Rydberg blockade on a king's graph with vacancies (12 atoms), at detuning Δ = 1

12 atoms sit on a square grid of spacing 1 (dots are empty):
  1  2  3  4  .
  5  6  7  .  8
  9 10 11 12  .
A radius of 1.6 blockades 26 pairs. No such pair may be doubly excited. In units of half the Rabi frequency, H = −Σ σˣᵢ − Δk on the allowed configurations, where k counts excited atoms and Δ = 1. Bound the lowest energy E₀.

Bounds, including those on Hψ/ψ, ⟨k⟩ and the cliques' levels, are rounded outwards (lower ones down, upper ones up). Widths come from the printed bounds.

Keeping the blockade only inside the cliques {1}, {2,3,6,7}, {4,8}, {5,9,10}, {11,12} enlarges the space, which can only lower the energy. Each clique is then a superatom whose drive grows as √size, with lowest level −(1 + √(1 + 4×4))/2 > −2.562, −(1 + √(1 + 4×3))/2 > −2.303, −(1 + √(1 + 4×2))/2 = −2 and −(1 + √(1 + 4×1))/2 > −1.619, so E₀ ≥ −2.562 − 2.303 − 2×2 − 1.619 = −10.484.

Off-diagonal elements are ≤ 0, so E₀ ≥ min Hψ/ψ for any ψ > 0 (Barta). The N(k) configurations with k excitations leave at most F(k) atoms free to be excited. Take ψ = 0.89ᵏ. Then Hψ/ψ (last column) is lowest for an excited set that leaves the most free:
k | N | such a set | its free atoms | F | −k/0.89 − k − 0.89F ≥
0 | 1 | {} | {1…12} | 12 | −10.68
1 | 12 | {8} | {1,2,3,5,6,7,9,10,11} | 9 | −10.14
2 | 40 | {1,9} | {3,4,7,8,11,12} | 6 | −9.59
3 | 46 | {1,3,8} | {9,10,11} | 3 | −9.05
4 | 17 | {1,3,8,9} | {11} | 1 | −9.39
5 | 1 | {1,3,8,9,11} | {} | 0 | −10.62
So this ψ gives E₀ ≥ −10.68. From above, ψ = 0.95ᵏ weights the rows by N×0.9025ᵏ ≈ 1, 10.8, 32.6, 33.8, 11.3, 0.599. The unrounded weights give ⟨k⟩ ≥ 2.503, so E₀ ≤ −(1 + 2/0.95)⟨k⟩ ≤ −7.77.

Now let ψ be any function of k. Barta gives E₀ ≥ −9.44 if every ratio r(k) = ψ(k+1)/ψ(k) has F(k)r(k) ≤ 9.44 − k − k/r(k−1). Rounding each down:
  r(0) = 9.44/12 → 0.786
  r(1) = (9.44 − 1 − 1/0.786)/9 → 0.796
  r(2) = (9.44 − 2 − 2/0.796)/6 → 0.821
  r(3) = (9.44 − 3 − 3/0.821)/3 → 0.928
  r(4) = (9.44 − 4 − 4/0.928)/1 → 1.129
and finally 9.44 − 5 − 5/1.129 ≈ 0.011 ≥ 0. This is a tridiagonal eigenproblem with squared off-diagonals (k+1)F(k) = 12, 18, 18, 12, 5. Rayleigh's upper bound replaces F(k) by its mean (k+1)N(k+1)/N(k), giving 12, 2²×40/12 ≈ 13.3, 3²×46/40 ≈ 10.4, 4²×17/46 ≈ 5.91, 5²×1/17 ≈ 1.47.

Or each excited atom brings its own factor:
atoms | neighbours | factor | true occupation ≈
8 | 8: {4,12} | 1.16 | 0.56
1, 9 | 1: {2,5,6} | 1.11 | 0.61
4, 12 | 4: {3,7,8} | 0.75 | 0.06
3, 11 | 3: {2,4,6,7} | 1.11 | 0.54
2, 10 | 2: {1,3,5,6,7} | 0.71 | 0.04
5 | 5: {1,2,6,9,10} | 0.36 | 0.02
7 | 7: {2,3,4,6,10,11,12} | 0.36 | 0.02
6 | 6: {1,2,3,5,7,9,10,11} | 0.26 | 0.001
Of the 117 configurations, none is worse than the first of these three:
  {4,6,12} excited, none free: −3 − 2/0.75 − 1/0.26 ≥ −9.513
  none excited, all free: −4×1.11 − 2×0.71 − 2×0.75 − 2×0.36 − 0.26 − 1.16 ≥ −9.500
  {2,4,10,12} excited, none free: −4 − 2/0.71 − 2/0.75 ≥ −9.484
So E₀ ≥ −9.513, against −10.68 with one factor.

Barta's and Rayleigh's bounds, each optimized separately, with parameters counted after symmetry and widths relative to the 3.3918 that driving provably gains below −5:
  ψ(k), from the two tridiagonal eigenvalues (5 parameters): [−9.4378, −7.8559], 47%
  a factor per excited atom (8 parameters): [−9.4795, −8.3631], 33%
  × a function of k (12 parameters): [−8.8749, −8.3739], 15%
  × a factor per free atom (19 parameters): [−8.5208, −8.3878], 3.9%
  × pair factors at distance 2 in the blockade graph (31 parameters): [−8.4396, −8.3901], 1.5%
  eigenvector (all 117 configurations): [−8.3919, −8.3918]

Eigenvectors also give E₀ ≥ −7.6633 at Δ = 0.75 and −9.2167 at 1.25. By concavity in Δ, the ground state's ⟨k⟩ lies between 4(8.3918 − 7.6633) = 2.914 and 4(9.2167 − 8.3918) = 3.2996.